Two qubits with Heisenberg exchange, and one mode with transverse coupling

With Pauli matrices X, Y, Z and an untruncated oscillator a, in units of a's quantum,
H = 0.25(Z₁ + Z₂) + X₁X₂ + Y₁Y₂ + Z₁Z₂ + a†a + 0.8X₁(a + a†).
Bound the ground energy E from below, by sums of squares and by constraints on the ground state's moments.

Bounds are rounded outwards (lower ones down, upper ones up). Gaps and percentages come from the printed numbers, unless stated otherwise.

H is real and commutes with Z₁Z₂(−1)^(a†a). A Ritz state with up to 8 quanta gives E ≤ −3.14547333, which is S ≈ 0.145 below the uncoupled level at −3.000. Dropping the square A†A with A = 0.8X₁ + a leaves −0.64 + 0.25(Z₁ + Z₂) + X₁X₂ + Y₁Y₂ + Z₁Z₂, so E ≥ −3.6400, a gap of 3.4 S.

Any other squares A†A may be dropped too, if what remains acts on the qubits alone. Letting A combine a, a† and qubit operators of the same symmetry gives −3.1545, closing 98% of that gap. Further terms in A, the best pair first, with the runners-up in brackets:
Z₁Z₂a and Z₁Z₂a†: −3.14636, 99.8% closed (in their place, the pair with Y₁Y₂a would reach about −3.14637 and that with Z₁a −3.15306).

Pruned and rounded, such a certificate is H = R + Σ Qᵢⱼvᵢ†vⱼ, with Q positive semidefinite and given by its lower triangle:
v = (X₁, iY₁, X₁Z₂, iY₁Z₂, a, a†, Z₁Z₂a),
Q = [1.028; −0.067, 0.007; 0.059, −0.004, 0.006; −0.996, 0.061, −0.063, 1.006; 0.245, −0.012, −0.011, −0.152, 0.441; 0.309, −0.024, 0.022, −0.305, 0, 0.115; −0.153, −0.011, −0.012, 0.246, 0, 0, 0.444].
Expanding reproduces H's terms with oscillators, here up to adjoints:
X₁a: 0.245 + 0.309 + 0.246 = 0.8
a†a: 0.441 + 0.115 + 0.444 = 1
iY₁a: 0.012 − 0.024 + 0.012 = 0
X₁Z₂a: −0.011 − 0.011 + 0.022 = 0
iY₁Z₂a: 0.153 + 0.152 − 0.305 = 0
What remains is R = −2.162 − 0.01(Z₁ − Z₂) + X₁X₂ + Y₁Y₂ − Z₁Z₂, whose lowest eigenvalue gives E ≥ −3.163. This short version closes 96% of the first gap.

Allowing every A that is linear in the oscillator is the same as minimizing ⟨H⟩ over moments of degree 2 with all ⟨A†A⟩ ≥ 0, and gives −3.14629. An eigenstate also has ⟨[H, O]⟩ = 0, which that optimum violates. Of the most violated cases, these four gain most, with shares from unrounded bounds:
[H, Z₂a²] = −1.6X₁Z₂a − 2Z₂a² − 2i(X₁Y₂a² − Y₁X₂a²) has the mean −0.030. Imposed alone, it closes 37% of what is left.
[H, iX₁Y₂a²] = −1.6iY₂a + 2(Z₁a² − Z₂a²) + 0.5(X₁X₂a² − Y₁Y₂a²) − 2iX₁Y₂a² has the mean −0.023. Imposed alone, it closes 28% of what is left.
[H, iX₁Y₂a†a] = 0.8i(Y₂a − Y₂a†) + 2(Z₁a†a − Z₂a†a) + 0.5(X₁X₂a†a − Y₁Y₂a†a) has the mean −0.0091. Imposed alone, it closes 25% of what is left.
[H, X₂a] = −0.8X₁X₂ − X₂a + 0.5iY₂a − 2i(Y₁Z₂a − Z₁Y₂a) has the mean −0.0071. Imposed alone, it closes 1.7% of what is left.
A ground state has ⟨O†[H, O]⟩ ≥ 0 as well, since O cannot lower its energy. One case limits the fourth moment:
O = a²: ⟨1.6X₁a†²a + 2a†²a²⟩ ≤ 0.

In the table O runs over the products whose commutator fits the degree, and ⟨Oᵢ†[H, Oⱼ]⟩ is a positive matrix.
constraints | moments | lower bound | gap/S | time
degree 2: squares | 27 | −3.14629 | 0.0056 | 20 ms
and [H, O] | 27 | −3.14559 | 8.0e-4 | 20 ms
and O†[H, O] | 27 | −3.14547335* | 1.4e-7 | 80 ms
degree 4: squares alone | 65 | −3.14629 | 0.0056 | 50 ms
and O†[H, O] for O = a² | 65 | −3.1454789 | 3.8e-5 | 40 ms
and [H, O] | 65 | −3.1454745 | 8.1e-6 | 40 ms
and O†[H, O] | 65 | −3.14547335* | 1.4e-7 | 0.1 s
*Proved, but the solver was too inaccurate to tell whether these constraints give more.
Squares of degree 4 alone gain nothing, as their quartic terms cannot cancel. The solver's residuals are bounded with the ground state's ‖aᵏψ‖ ≤ 0.8ᵏ, which follows from taking those powers for O. Maximizing ⟨H⟩ under the last row's constraints gives E ≤ −3.1454733 with no trial state.

With ⟨H⟩ held below the Ritz bound, the sixth row encloses these moments of the equal mixture of ground states:
moment | first row's optimum (uncertified) | proved
⟨Z₁⟩ | 0.002 | [0.0011, 0.0012]
⟨Z₂⟩ | −0.015 | [−0.0148, −0.0147]
⟨X₁X₂⟩ | −0.999 | [−0.9993, −0.9992]
⟨Y₁Y₂⟩ | −0.934 | [−0.9357, −0.9356]
⟨Z₁Z₂⟩ | −0.934 | [−0.9350, −0.9349]
⟨X₁a⟩ | −0.210 | [−0.2063, −0.2062]
⟨a²⟩ | 0.168 | [0.1650, 0.1651]
⟨a†a⟩ | 0.061 | [0.0578, 0.0579]